Two electrons in an oblate quantum dot

Two electrons in a trap with frequencies 1, 1 and 2.5 have the relative Hamiltonian H = p² + ¼[x² + y² + 6.25z²] + λ/r on ℝ³, in oscillator units, with λ = 4. E₁ ≤ E₂ ≤ … are its triplet levels that are even in z, with angular momentum 1 about that axis.

Bounds, including ρ, are rounded outwards (lower ones down, upper ones up). Gaps come from the printed numbers.

At λ = 0, the levels 2.5(i + ½) + (j + 1), with i even and j = 1, 3, …, begin with 3.25 at (0, 1), 5.25 at (0, 3), 7.25 at (0, 5), 8.25 at (2, 1) and 9.25 at (0, 7). The tangent 4/r ≥ 6/2.49 − 2r²/2.49³ takes 0.5182 off each squared trap frequency, leaving modes 2.3941 and 0.6941. So E₁ ≥ 4.994 from 2.4096 + 0.5 × 2.3941 + 2 × 0.6941 and E₂ ≥ 6.383 from 2.4096 + 0.5 × 2.3941 + 4 × 0.6941.

Trial functions are rᵏ Y(l, m = 1) exp(−0.4r²), with θ the angle from the z axis and |l| ≤ k ≤ D. H sends rᵏ to [l(l + 1) − k(k + 1)]rᵏ⁻² + λrᵏ⁻¹ + (1.6k + 2.4)rᵏ + (−0.39 + 1.3125 cos²θ)rᵏ⁺², and between l = 1, 3 and 5, cos²θ has diagonal 1/5, 7/15, 19/39 and couplings √(8/175) and √(40/693).

Levels rise with λ, and if Eₙ₊₁ ≥ ρ, a state with mean η < ρ and variance σ² proves Eₙ ≥ η − σ²/(ρ − η). So start from E₅ ≥ 9.25, and raise λ while the Ritz value of E₄ (D = 28) stays under that.
λ | Ritz values just below η | η − σ²/(ρ − η) | from here on
2.1 | 4.37, 6.24, 8.15 | 9.1950 − (3.7×10⁻¹⁰)/(9.25 − 9.1950) | E₄ ≥ 9.194

At λ = 4, take ρ = 9.194. On the lowest three Ritz vectors, each negative eigenvalue μ of H − ρ against (H − ρ)² gives one of Lehmann's lower bounds ρ + 1/μ, from E₃ down. E₁'s gap is relative to its Coulomb shift 2.02.
D | functions | E₃ | E₂ | E₁ | σ² for E₁ | gap | time
4 | 6 | [6.11, 10.86] | [4.92, 7.80] | ≤ 5.387 | 0.66 | – | 7 ms
6 | 12 | [6.93, 9.69] | [5.24, 7.26] | ≤ 5.288 | 0.15 | – | 8 ms
8 | 20 | [7.08, 9.16] | [5.26, 7.12] | [−30.88, 5.28] | 0.024 | 1790% | 10 ms
12 | 42 | [8.43, 8.95] | [7.0751, 7.0819] | [5.271207, 5.271300] | 0.00033 | 0.0046% | 20 ms
16 | 72 | [8.917, 8.932] | [7.081165, 7.081245] | [5.27128223, 5.27128297] | 2.8×10⁻⁶ | 3.7×10⁻⁵% | 40 ms
24 | 156 | [8.9309673, 8.9309701] | [7.081237361, 7.081237369] | [5.271282856, 5.271282857] | 1.1×10⁻¹⁰ | 5.0×10⁻⁸% | 0.10 s
For E₁ alone, ρ = 6.383 would have served too. E₁'s trial state has weights 0.8487, 0.1339, 0.0157, 0.0015, 0.0001 in l = 1, 3, 5, 7, 9, and under 0.0001 in each other l.